A Landau-level droplet of six spin-polarized fermions at L = 52 with second-level Coulomb repulsion: bounds from smaller clusters

Six spin-polarized fermions in the plane are restricted to one Landau level, with orbitals of angular momentum 0, 1, 2, … and total angular momentum L = 52, which leaves 2,702 states. A pair of relative angular momentum m (odd) has the energy V_m = [(2m − 1)!!/(2m)!!] (8m − 3)(8m − 11)/[16(2m − 1)(2m − 3)], which is 1/r in the n = 1 level, scaled. Bound the least interaction energy E.

Bounds are rounded outwards (lower ones down, upper ones up), the certificate's constant down, and the first term of each S(x) up. Gaps come from the printed numbers.

The energy is Σ V_m n_m, where n_m ≥ 0 is the mean number of pairs with that m, so conditions on the n_m bound it from below. The m of the 15 pairs sum to 6/2 times the part of L that isn't in the centre of mass, so Σ m n_m ≤ 6·52/2 = 156, a mean m ≤ 52/5. The optimum, on the convex hull of V_m, is n₉ = 4.5 and n₁₁ = 10.5, with V₉ ≈ 0.1913 and V₁₁ ≈ 0.1724, so E ≥ 4.5·0.1913 + 10.5·0.1724 → 2.67.

The guiding-centre structure factor at wave number √x is a mean square. Averaged over directions, that says S(x) = 3 exp(x/2) + Σ n_m L_m(x) ≥ 0, with Laguerre's L_m. With the first term rounded up, that optimum has S(0.3) ≈ 3.49 + 4.5·(−0.418) + 10.5·(−0.465) ≈ −3.3. Imposing it at 19 points up to x = 5 gives 3.03, at n₅ ≈ 5.52, n₇ ≈ 3.68, n₁₇ ≈ 3.81 and n₁₉ ≈ 2.00 (rounded afterwards). The rounded certificate is V_m ≥ 0.3439 − 0.0107 m + 0.0471 L_m(0.3) + 0.0798 L_m(0.4) for m = 1, 3, …, 51, so E ≥ 15·0.3439 − 0.0107·156 − 0.0471·3.49 − 0.0798·3.67 ≥ 3.03.

Clusters give another bound. Let e_k(M) be the least energy of k particles with angular momentum M. Any k of the six have the same energy per pair as the whole, and a mean internal M ≤ 52(k − 1)/5, so the lower convex hull of e_k over all M ≤ 52 bounds that energy. Only M near the mean are listed, but the hull also takes in the others, bounded by diagonalization or by the hull for k − 1.
k = 3, mean M ≤ 104/5: for M = 16 to 25, e₃ ≥ 0.6518, 0.6419, 0.5885, 0.5885, 0.5809, 0.5409, 0.5409, 0.5348, 0.5034, 0.5034. The hull rests on M = 18 and 21, so E ≥ (15/3)·[(1/15)·0.5885 + (14/15)·0.5409] ≥ 2.72.
k = 4, mean M ≤ 156/5: for M = 27 to 36, e₄ ≥ 1.2803, 1.2626, 1.2495, 1.1779, 1.1779, 1.1636, 1.1516, 1.0976, 1.0976, 1.0859. The hull rests on M = 30 and 34, so E ≥ (15/6)·[(7/10)·1.1779 + (3/10)·1.0976] ≥ 2.88.

From above, the best single configuration, in the orbitals 2, 8, 9, 10, 11, 12, has n₁, n₃, …, n₁₅ ≈ 1.64, 1.87, 1.44, 1.37, 1.74, 1.55, 0.86, 0.87 and, from all its unrounded n_m, E ≤ 3.46. Diagonalization gives 0.61, 1.30, 2.68, 2.91, 1.62, 0.92, 0.85, 0.88 and E ≤ 3.23.
bound | largest matrix | E ≥ | gap/3.23 | time
pairs | 1 | 2.67 | 17% | –
pairs and S(x) | 1 | 3.03 | 6.2% | 40 ms
k = 3 | 52 | 2.72 | 16% | 20 ms
k = 4 | 551 | 2.88 | 11% | 0.2 s

For L = 49 to 54, the best of these methods, rerun at each L, put E in [3.14, 3.32], [3.10, 3.25], [3.06, 3.25], [3.03, 3.23], [3.00, 3.19], [2.97, 3.14].